A band-filling lower bound for the Kondo lattice model on the chain at n = 1

Spin-½ electrons move on an infinite one-dimensional lattice. Each site i also has a localized spin ½, labelled i′. The bonds are j–(j+1). Each site has two bonds.

  H = −Σ_bonds t T_ij + Σ_sites J_K S_i·S_i′,

with T_ij = Σ_σ (c†_iσ c_jσ + h.c.), n_i = n_i↑ + n_i↓ and S_i the spin at i. Here t = 1 and J_K = 1.5. There is n = 1 electron per site, and e is the ground-state energy per site. How well does Pauli's principle for composite fermions bound e?

Bounds are rounded outwards (lower ones down, upper ones up). Gaps and percentages come from the printed numbers.

All sites are equivalent, so a ground state averaged over lattice symmetries and spin rotations has ⟨n_iσ⟩ = 1/2. Let F_i = (S_i′·σ)c_i, with σ the Pauli matrices, and y = S_i·S_i′. Summed over spin, c†F = 2y and F†F = (3/4)n_i − 2y. The mean anticommutators are 1 for c and 3/4 − 2⟨y⟩ for F, with no cross term, and ⟨y⟩ ≥ −3/4 makes the latter at most 9/4. For any μ and λ, H − (μ − 3λ/4)N is a quadratic form in (c, F), and each level ε of the hopping matrix gives it the block [[ε − μ, 0.375 + λ/2], [0.375 + λ/2, λ]]. Since 0 ≤ A†A ≤ {A, A†} for any sum A of these operators, the matching block of occupations lies between 0 and diag(1, 9/4). Its least energy f is the sum of the negative eigenvalues of that diagonal matrix times the form's block. They solve E² − τE + D = 0, with τ the product's trace and D its determinant. With both spins,
  e ≥ μ − 0.75λ + 2 avg f(ε),
where avg is the mean over the levels.

The band is ε = −2 cos k. Let w sum the products of t over the walks of j steps from the origin to each site. By j:
    1: 1 on (−1), (1). Σw² = 2.
    2: 2 on (0); 1 on (−2), (2). Σw² = 6.
    3: 3 on (−1), (1); 1 on (−3), (3). Σw² = 20.
    4: 6 on (0); 4 on (−2), (2); 1 on (−4), (4). Σw² = 70.
    5: 10 on (−1), (1); 5 on (−3), (3); 1 on (−5), (5). Σw² = 252.
    6: 20 on (0); 15 on (−2), (2); 6 on (−4), (4); 1 on (−6), (6). Σw² = 924.
The moment M_j = avg ε^j is (−1)^j w at the start, and M_2j = Σw². So M_2 = 2, M_4 = 6, M_6 = 20 and M_8 = 70, and odd ones vanish.

A site's |t| add up to 2, so x = ε/2 lies in [−1, 1], and any polynomial p(x) ≤ f there gives a bound. It suffices that p ≤ 0, p ≤ τ and p² − τp + D ≥ 0, which exact root isolation confirms. The mean of x^j is M_j/2^j.
  μ = −0.2, λ = 0.1: τ = ε + 0.425, D = 0.225ε − 2313/6400, p = −0.554x² + 1.014x − 0.465, and −0.275 + 2(−0.465 − 0.554 × 0.5) gives e ≥ −1.7590.
  μ = −0.1, λ = 0.1: τ = ε + 0.325, D = 0.225ε − 2457/6400, p = 0.126x⁴ − 0.052x³ − 0.676x² + 1.09x − 0.489, and −0.175 + 2(−0.489 − 0.676 × 0.5 + 0.126 × 0.375) gives e ≥ −1.7345.
  μ = −0.1, λ = 0.1: τ = ε + 0.325, D = 0.225ε − 2457/6400, p = −0.126x⁶ − 0.006x⁵ + 0.32x⁴ − 0.046x³ − 0.753x² + 1.09x − 0.482, and −0.175 + 2(−0.482 − 0.753 × 0.5 + 0.32 × 0.375 − 0.126 × 0.3125) gives e ≥ −1.7308.
For the last, with each entry rounded from its exact value:
ε | τ | D | roots | f | p
−2 | −1.675 | −0.834 | −2.077, 0.402 | −2.077 | −2.079
−1.5 | −1.175 | −0.721 | −1.620, 0.445 | −1.620 | −1.623
−1 | −0.675 | −0.609 | −1.188, 0.513 | −1.188 | −1.191
−0.5 | −0.175 | −0.496 | −0.797, 0.622 | −0.797 | −0.800
0 | 0.325 | −0.384 | −0.478, 0.803 | −0.478 | −0.482
0.5 | 0.825 | −0.271 | −0.252, 1.077 | −0.252 | −0.256
1 | 1.325 | −0.159 | −0.111, 1.436 | −0.111 | −0.113
1.5 | 1.825 | −0.046 | −0.025, 1.850 | −0.025 | −0.030
2 | 2.325 | 0.066 | 0.029, 2.296 | 0 | −0.003

Upper bounds come from trial states. Uncorrelated sites, filled at random so as to minimize just the on-site terms, have energy −1.125. A Fermi sea among frozen local spins (hardly any net spin) gives e ≤ −1.3526. Matrix-product states of bond dimension 16, 40 and 100 give e ≤ −1.5895, −1.5913 and −1.5914. A gap is the distance from a lower bound to −1.5914, relative to the energy −1.125 + 1.5914 = 0.4664 gained over the uncorrelated sites.

Higher degrees use longer walks:
highest degree allowed | μ | λ | lower bound | gap | seconds
2 | −0.2 | 0.1 | −1.7590 | 36% | 0.2
4 | −0.1 | 0.1 | −1.7345 | 31% | 0.2
6 | −0.1 | 0.1 | −1.7308 | 30% | 0.2
8 | −0.13 | 0.09 | −1.7235 | 28% | 0.3
12 | −0.14 | 0.09 | −1.7232 | 28% | 0.4
16 | −0.14 | 0.09 | −1.7230 | 28% | 0.5
24 | −0.14 | 0.09 | −1.7229 | 28% | 0.8

Bounding the two parts of H separately gives −1.2764 for the free band (at degree 24) and −1.125 for the on-site term, or −2.4014 together, a gap of 174%. The table's last row closes 84% of that. With λ = 0, which leaves out the identity for F†F, degree 24 gives −1.7603 in place of −1.7229.

Anderson's bound instead spreads one cell of H over equivalent terms of an operator h on the sites 0 1 2 3, numbered from 1, and takes its lowest level over all particle numbers. The best weights round to
  h = −0.5(T_12 + T_34)/2 − 0.5 T_23 + 0.07(S_1·S_1′ + S_4·S_4′)/2 + 1.43(S_2·S_2′ + S_3·S_3′)/2.
With 0, 1, 2, … electrons the lowest levels are about 0.00, −0.99, −1.52, −1.59, −1.644, −1.59, −1.52, −0.99, 0.00. The proved minimum gives e ≥ −1.6440.
Below, n varies, and new upper bounds are from mean-field states.
n | separate parts | degree 24 | cluster | upper bound
1/4 | −0.7697 | −0.6942 | −0.6899 | −0.5439
1/2 | −1.4651 | −1.2010 | −1.1905 | −0.9555
3/4 | −2.0230 | −1.5463 | −1.4900 | −1.2216
1 | −2.4014 | −1.7229 | −1.6440 | −1.5914
The cluster beats the degree-24 bound in every row.

Result: −1.6440 ≤ e ≤ −1.5914, a gap of 11%. The lower bound comes from the cluster, as worked above. The best mean-field energy found, −1.3526, is too high by 0.2388 to 0.2914.